Quantum bond vibrations in a C₁₅H₉ skeleton with one four-membered ring, one five-membered ring and two six-membered rings

In a Su–Schrieffer–Heeger model without Coulomb terms, 15 π electrons in all, each of spin ½, move on 15 carbon atoms, bonded along 1–2–3–4–5–6–7–8–9–10–11–12–1, 3–10, 4–9, 6–15–14–13–7. The one-electron matrix h has −t on each of the 18 bonds, and each t is the coordinate of its own untruncated oscillator, with the potential (t − 1)²/κ and the quantum ω. In units of an unstrained bond's hopping, κ = 0.8 and ω = 0.05. Enclose the ground energy E, counted from the free oscillators' zero-point energy.

Bounds are rounded outwards (lower ones down, upper ones up), and both terms of a bond's energy are rounded so as to lower it. The tables' gaps come from the printed numbers.

At t = 1, det(x + h) = (x − 1)²(x + 2)(x⁵ + 3x⁴ − x³ − 6x² − x + 1)(x⁷ − 3x⁶ − 5x⁵ + 16x⁴ + 9x³ − 23x² − 8x + 6). The occupied Hückel levels are −2.574, −2.160, −1.591, −1.318, −1.000, −1.000, −0.402, −0.334, the last singly, which before rounding give −20.425. A Lewis structure that doubles 1–12, 3–4, 5–6, 7–13, 8–9, 10–11, 14–15, at t = 1.8, gives E ≤ −7·2.8 = −19.6.

At any geometry the electrons' energy is at least −tr|X|, with X = h − μ, and tr|X| ≤ tr(A + XA⁻¹X)/2 for every matrix A > 0. That is quadratic in the t's, so H lies above a set of softened harmonic oscillators. For μ = 0 and a diagonal A, each atom adds −A/2. A bond gains −ct², with c the mean of 1/A on its two atoms, and its ground energy is −c/(1 − κc) + (ω/2)(√(1 − κc) − 1).
A = 2.4, as in McClelland's bound, gives E ≥ −15·1.2 − 18(0.625 + 0.0046) = −29.3328. Better, take A = 2.2 on the nine atoms with two bonds and 2.6 on the six atoms with three bonds:
five bonds of type 2–2: c = 5/11, 1 − κc = 7/11, energy −0.7143 − 0.0051
eight bonds of type 2–3: c = 60/143, 1 − κc = 95/143, energy −0.6316 − 0.0047
five bonds of type 3–3: c = 5/13, 1 − κc = 9/13, energy −0.5556 − 0.0042
So E ≥ −(9·2.2 + 6·2.6)/2 − 5·0.7194 − 8·0.6363 − 5·0.5598 = −29.1864.

From above, relaxing the bonds to t = 1 + κp, with p the bond order, moves the levels to −3.65, −3.13, −2.39, −1.90, −1.54, −1.50, −0.76, −0.45, at an elastic cost of 4.906. From the unrounded levels, that determinant gives E ≤ −25.296, and mixing in states with one phonon and one electron–hole pair gives E ≤ −25.336 (40 ms). The tables give upper minus lower bound relative to the upper bound's gain over Hückel, here 4.911. The choice A = |X|, with μ at the Fermi level, makes the inequality exact at one geometry, but here μ lies on the half-filled level, so |X| is singular. The first two rows are worked above, and the last bound is a separate certificate with a full matrix A.
A | E ≥ | gap
a number | −29.3328 | 81%
by number of bonds | −29.1864 | 78%
optimized (0.4 s) | −25.700 | 7.4%

The optimized A leaves frequencies of 0.05 to 0.84 times ω. Against the determinant it loses 0.404, 55% of that in the potential's minimum and 45% in zero-point energy, while the phonon admixture gains 0.040. Uncertified:
bonds | relaxed t | mean t in the lower bound
1–2, 11–12 | 1.49 | 1.50
1–12 | 1.57 | 1.54
2–3, 10–11 | 1.56 | 1.54
3–4, 9–10 | 1.18 | 1.21
3–10 | 1.45 | 1.44
4–5, 8–9 | 1.53 | 1.56
4–9 | 1.46 | 1.40
5–6, 7–8 | 1.47 | 1.45
6–7 | 1.43 | 1.39
6–15, 7–13 | 1.36 | 1.40
13–14, 14–15 | 1.53 | 1.51

one change | range of relaxed t | E ≥, optimized A | E ≤ | gap
ω = 0.03 | as above | −25.628 | −25.321 | 6.3%
ω = 0.3 | as above | −26.496 | −25.494 | 20%
ω = 0.5 | as above | −27.033 | −25.594 | 28%
ω = 1 | as above | −28.225 | −25.792 | 45%
κ = 0.1 | 1.03 to 1.07 | −21.119 | −21.037 | 13%
κ = 0.2 | 1.05 to 1.14 | −21.777 | −21.649 | 10%
κ = 0.3 | 1.08 to 1.21 | −22.430 | −22.262 | 9.1%
κ = 1.2 | 1.24 to 1.86 | −28.349 | −27.806 | 7.4%
κ = 1.5 | 1.26 to 2.15 | −30.353 | −29.664 | 7.5%